Delsarte–Yudin bounds for 13 particles on the sphere S¹⁰ with the exponential repulsion exp(−1.5r)

N = 13 classical particles lie on the unit sphere in ℝ¹¹, and r is the chord between two. The energy E sums exp(−1.5r) over all 78 pairs, and E₀ is its minimum.

Bounds are rounded outwards (lower ones down, upper ones up). Gaps come from the printed bounds.

Write exp(−1.5r) as f(t), with t = x·y = 1 − r²/2. The zonal polynomials of S¹⁰ are P₁ = t, P₂ = (11t² − 1)/10, P₃ = (13t³ − 3t)/10, P₄ = (65t⁴ − 26t² + 1)/40, … By the addition theorem, each structure factor S_k = 1 + (2/13) Σ_pairs P_k(t) is a sum of squares. For h = Σ c_k P_k,
E = 84.5 c₀ − 6.5 h(1) + Σ_pairs (f − h) + 6.5 Σ_(k≥1) c_k S_k,
so E₀ ≥ 84.5 c₀ − 6.5 h(1) if h ≤ f and c₁, c₂, … ≥ 0.

Where should h touch f? The uniform moments are ⟨t^j⟩ = 0, 1/11, 0, … If S₁ to S_m vanished, a particle's 12 partners would have Σ t^j = 13⟨t^j⟩ − 1 = −1, 2/11, −1, … up to j = m. Rule m, the Gauss or Radau quadrature for these sums, puts w partners at each root t of a polynomial. As f's derivatives are nonnegative, its Hermite interpolant there is an h ≤ f. Each has c_k ≥ 0, and proves E₀ ≥ 6.5 Σ w f. The last column is the rule's own 1 + Σ w P_(m+1)(t), which no real configuration can make negative. All entries are calculated from the unrounded t and w.
m | polynomial | t (w) | f(t) | lower bound | S_(m+1)
1 | 12t + 1 | −1/12 (12) | 0.1099 | 8.5742 | −0.11
2 | (t + 1)(121t + 9) | −1 (0.12), −0.074 (11.88) | 0.04979, 0.1109 | 8.6069 | 1.1
At m = 3, 11t² + 110t + 9 has a root outside (−1, 1). Rule 2 has S₄ = 1.4, S₅ = 0.78, S₆ = 1.0, S₇ = 0.93, S₈ = 1.1, and nothing negative up to k = 14, so by duality those degrees add nothing.

For an explicit h of degree 2, round the nodes to −1, −0.1, −0.1 (doubled where h is tangent). Calculated unrounded and shown to 6 decimals, f's divided differences are
order 0: 0.049787, 0.108083, 0.108083
order 1: 0.064773, 0.109304
order 2: 0.049479
h = 0.049787 + 0.064773(t + 1) + 0.049479(t + 1)(t + 0.1)
= 0.119508 + 0.1192t + 0.049479t²
= 0.124006 + 0.1192 P₁ + 0.044981 P₂.
Here f − h = (t + 1)(t + 0.1)² f⁽³⁾(ξ)/6 ≥ 0, h(1) = 0.28819 and E₀ ≥ 8.605.

The best of 1000 numerical descents has, numerically, 2 kinds of site (7 + 6). Its pairs lie at t = −1/5 (×15), −1/6 (×21), 0 (×42), where f = 0.09790, 0.1011, 0.1199. Its verified energy gives 8.6069 ≤ E₀ ≤ 8.6271. Random positions average 10.171, so the correlation energy (the amount that the upper bound saves) is 1.544. Relative to the correlation energy, the gap is 3.4% at degree 1 and 1.3% at 2.

Of the remaining gap of 0.0202, Σ (f − h) supplies 99.6% (all shares are uncertified, and from unrounded values). Here the trial's pairs are assigned to the relaxed optimum's nearest shell in t:
r | partners, relaxed | partners, trial | share of gap
1.466 | 11.9 | 12 | 99.6%
2.000 | 0.12 | 0 | 0%
The S_k supply 0.4%. Forbidding P_k at degree 2 adds the last column to the relative gap. A 0 means zero within the solvers' tolerance.
k | c_k | relaxed S_k | trial S_k | share of gap | loss
1 | 0.121 | 0 | 0 | 0% | 306%
2 | 0.0466 | 0 | 0.00026 | 0.4% | 2.1%

No slack term can exceed the gap, so a ground state has every r ≥ 1.06 (by interval bounds on the last f − h; the trial's least is 1.414) and S₁ ≤ 0.0202/(6.5c₁) ≤ 0.026, or |Σx| ≤ 0.59.